Is there a gap in a qutrit chain with the moves 00 ↔ 01 ↔ 22 and 10 ↔ 20?

Each site of an infinite chain has the states |0⟩, |1⟩, |2⟩, and H = Σhᵢ, where hᵢ acts on 2 consecutive sites as P₁ + P₂ + (1/2)P₃, with orthogonal projectors on
P₁: 3|00⟩ − 2|01⟩ − |22⟩
P₂: 3|10⟩ − |20⟩
P₃: the span of |02⟩, |12⟩
Bound Δ, the infimum of the positive spectrum over all finite defects and domain walls between zero-energy states.

All bounds are rounded outwards (lower ones down, upper ones up). The percentage width comes from the printed bounds, as does the percentage after “at least”, which is rounded down.

Up to period 3, the repeating pattern on which no term acts is 1.

Upper bounds. H maps a finite defect in such patterns only to other shapes and positions of it, and any positive level among these is at least Δ (z is the Bloch phase per step, tried at ±1). A search of hundreds of defects for low levels gave these examples:
- …111 0212 111… and …111 20212 111… form a closed class, which stays in place. On it 10H = [[19,−3], [−3,16]]. Here the lowest level is (35 − 3√5)/20 ≤ 1.415.
- …111 02 111… and …111 202 111… form a closed class, which stays in place. On it 10H = [[14,−3], [−3,11]]. Here the lowest level is (25 − 3√5)/20 ≤ 0.9146.
- …111 2 111… cannot move. On it H = 1/2.
- …111 0 111… reaches more than 1000 shapes. Keeping 3, 10, 40, 200, 1000 of them, always adding the narrowest neighbour (widths up to 2, 3, 4, 6, 7), and minimizing ⟨H²⟩/⟨H⟩, which ignores zero modes, gives Δ ≤ 0.903, 0.489, 0.455, 0.445, 0.445, the last at z = 1.

On 3 sites, h₁+h₂ splits the strings on which it acts into connected classes:
the 9 strings connected to 000: eigenvalues 0 (×2), 0.0594, 0.407, 0.531, 0.814, …
002 012 100 101 122 200 201 222: [[80,−30,0,0,0,0,0,−15], [−30,55,0,0,0,0,0,10], [0,0,108,−30,−15,−21,0,0], [0,0,−30,83,10,0,−21,0], [0,0,−15,10,40,0,0,0], [0,0,−21,0,0,52,−30,−15], [0,0,0,−21,0,−30,27,10], [−15,10,0,0,0,−15,10,10]]/70, eigenvalues 0, 0.0257, 1/2, 0.515, 1, …
021 (and 3 more with this spectrum): 1/2
102 202: [[14,−3], [−3,6]]/10, eigenvalues 1/2, 3/2
110 120: [[9,−3], [−3,6]]/10, characteristic polynomial 20x² − 30x + 9, eigenvalues (15 − 3√5)/20, (15 + 3√5)/20

Lower bounds. Let εₘ be the least nonzero level of m consecutive terms with open ends. Terms more than 1 apart commute, so their products are ≥ 0, and ‖h‖ ≤ 1. Squaring the block and adding its translates, as Knabe did, then gives Δ ≥ (mεₘ − 1)/(m − 1), which no length below makes positive. More flexibly, a semidefinite program makes Σᵢⱼhᵢhⱼ/(m − |i − j|) − γΣhᵢ/m + Y⊗1 − 1⊗Y ≥ 0 on the block, where Y acts on the excited states of m − 1 terms, within each class of strings that they connect. Over all translates Y cancels and only distant products are missing, so H² ≥ γH and Δ ≥ γ.
m | largest matrix | εₘ ≥ | in the class of | unknowns in Y | γ | seconds
2 | 9 | 0.0257 | 002 | 4 | fails (≈ −0.72) | 0.02
3 | 63 | 0.00605 | 0000 | 66 | fails (≈ −0.099) | 0.1
4 | 209 | 0.0152 | 00000 | 1973 | 0.163 | 5

What mattered at m = 4. Each version of that inequality is limited by a worst block state (uncertified), whose products at distance 0, 1, … add up to about the best γ, in units of its energy. With Y = 0 it has 8, 30, 41, 21% of its energy on successive terms, whereas Y forces equal shares.
version | % of its energy in the leading parts of h | products by distance | γ
Y = 0 | P₁: 77, P₃: 14, P₂: 9 | 0.932, −1.268, 0.103, 0.003 | none
no products beyond distance 1 | P₃: 60, P₁: 33, P₂: 7 | 0.6996, −0.6660 | 0.0336
full | P₃: 61, P₁: 34, P₂: 5 | 0.694, −0.644, 0.078, 0.036 | 0.163

So 0.163 ≤ Δ ≤ 0.445, a width of 63% of the upper bound. The level ε₄ ≤ 0.0153, with 17, 47, 27, 9% of its energy on successive terms, lies at least 90% below Δ: the ends put it inside the bulk gap.